Bounds on the strength of the ¹A′ → ¹A″ line of HPCl⁺

HPCl⁺ lies in the yz plane, with z pointing from P to Cl and H on the +y side. It has P–H = 1.44 Å, P–Cl = 1.96 Å and ∠HPCl = 97°. Ĥ is the Coulomb Hamiltonian of 12 electrons (20 more are frozen) in 9 orbitals: 9a′² 10a′² 11a′² 12a′² 3a″² 13a′² of Hartree–Fock (RHF) in cc-pVDZ, and the 3 virtual combinations closest to the STO-3G space. Its rounded integrals define a finite-basis problem, not the continuum one. Energies are in mEh, with totals counted from E(RHF) = −800.489 Eh. The Fock levels are 9a′ −1416 (80% on Cl), 10a′ −1083 (58% on P), 11a′ −846 (46% on Cl), 12a′ −779 (65% on Cl), 3a″ −756 (87% on Cl), 13a′ −682 (46% on Cl), 4a″ −238 (87% on P), 14a′ −12 (65% on P) and 15a′ 123. Percentages are uncertified weights of orbitals on atoms and, below, of vectors in excitations i → a of the RHF determinant (only the largest are listed). The active orbitals are then relaxed to minimize the mean energy of the two states below (CASSCF), and keep their names.

ψ₀ is the lowest of 1316 ¹A′ states and ψ₁ the lowest of 1204 ¹A″ states (in Cs), ω above it. Bound T = |⟨ψ₁|Σx|ψ₀⟩|, with the sum over electrons, in bohr, and this component's oscillator strength f = ⅔ωT² (ω in Eh), given sharp floors under the next level of each symmetry. The trial pairs φ₀, φ₁ start from the determinant with RHF's occupations and its best combination of single excitations (rank 0/1), and are improved by configuration interaction up to the given excitation ranks. Bounds are rounded outwards. Widths are taken from the printed bounds; other table entries, intermediate steps and diagnostics use unrounded values.

As an exception, the bounds on f come from the printed ones on T and ω. The sines s₀ and s₁ and the margin e are rounded up, and the percentage after “at least” down.

ψ₁ is 90% 13a′ → 4a″. The second levels, rounded down and proved by untimed Cholesky factorizations, are β = 142 for ¹A′ (78% 3a″ → 4a″) and 118 for ¹A″ (84% 12a′ → 4a″). Filling the highest eigenvalues of x in these orbitals, 1.16, 0.92, 0, 0, 0 and 0, with 12 electrons gives ‖Σx‖ ≤ 4.2.

A trial state with mean energy E and spread σ is within an angle tan θ ≤ σ/(β − E) of its target; call the resulting sines s₀ and s₁. Let t = |⟨φ₁|Σx|φ₀⟩|, and let Δ_j = √(‖Σx φ_j‖² − t²) be the size of whatever else the operator makes of φ_j. Splitting each ψ along and across its φ, Cauchy–Schwarz puts T within e = s₁Δ₀ + s₀Δ₁ + s₀s₁‖Σx‖ of t cos θ₀ cos θ₁.

At rank 4/5, tan θ₀ ≤ 15.17/(142 + 60.11) and tan θ₁ ≤ 6.730/(118 − 28.89), so s₀ = 0.0749 and s₁ = 0.0754. There t = 0.2509, Δ₀ = 1.37 (84% 10a′ → 4a″ and 5.6% 12a′ → 4a″) and Δ₁ = 1.13 (60% 10a′ 13a′ → 4a″² and 16% 13a′² → 4a″²). So e = 0.0754×1.37 + 0.0749×1.13 + 0.0749×0.0754×4.2 ≈ 0.22, and T lies between 0.9944×0.2509 − e and 0.2509 + e, in [0.03, 0.47]. Temple's corrections σ²/(β − E) are 1.14 and 0.508, which put ω in [88.4, 90.2] about E₁ − E₀ = 89.00.
trial pair | dimensions | ms | t | Δ₀ | Δ₁ | s₀ | s₁ | T | ω | f
rank 0/1 | 1/7 | 0.5 | 0.4082 | 1.45 | 1.19 | 0.888 | 0.999 | [0, 6.7] | [−5810, 611] | ≤ 19
rank 2/3 | 106/374 | 12 | 0.2627 | 1.37 | 1.13 | 0.407 | 0.646 | [0, 2.8] | [25, 127] | [0, 0.67]
rank 3/4 | 396/824 | 99 | 0.2556 | 1.37 | 1.13 | 0.301 | 0.275 | [0, 1.4] | [80, 108] | [0, 0.15]
rank 4/5 | 891/1129 | 320 | 0.2509 | 1.37 | 1.13 | 0.0749 | 0.0754 | [0.03, 0.47] | [88.4, 90.2] | [0, 0.014]
rank 5/6 | 1216/1204 | 460 | 0.2508 | 1.37 | 1.13 | 0.0293 | <10⁻⁷ | [0.217, 0.284] | [89.04, 89.23] | [0.0027, 0.0048]

At rank 4/5, 49% of e comes from the upper state's angle alone; the upper state is 89 below its β, and the lower one 202. At rank 5/6, where one trial state is all but exact, T's interval, of first order in the errors, is 27% of its middle wide, while ω's, of second order, is 0.21%. This space has no diffuse or outer correlating orbitals, so the real line can lie far from the model's. The starting pair gives f = 0.0111, at least 131% too high.

Varying ∠HPCl, with new orbitals, rank 5/6 gives:
∠HPCl | upper state | s₀ | s₁ | T | ω
90° | 90% 13a′ → 4a″ | 0.0296 | <10⁻⁷ | [0.188, 0.255] | [88.02, 88.20]
97° | 90% 13a′ → 4a″ | 0.0293 | <10⁻⁷ | [0.217, 0.284] | [89.04, 89.23]
120° | 92% 13a′ → 4a″ | 0.0320 | <10⁻⁷ | [0.277, 0.351] | [74.54, 74.75]
140° | 93% 13a′ → 4a″ | 0.0472 | <10⁻⁷ | [0.26, 0.38] | [48.21, 48.54]
160° | 93% 13a′ → 4a″ | 0.103 | <10⁻⁷ | [0.15, 0.40] | [17.68, 18.54]

The energy ω is higher at 97° than at any other value shown.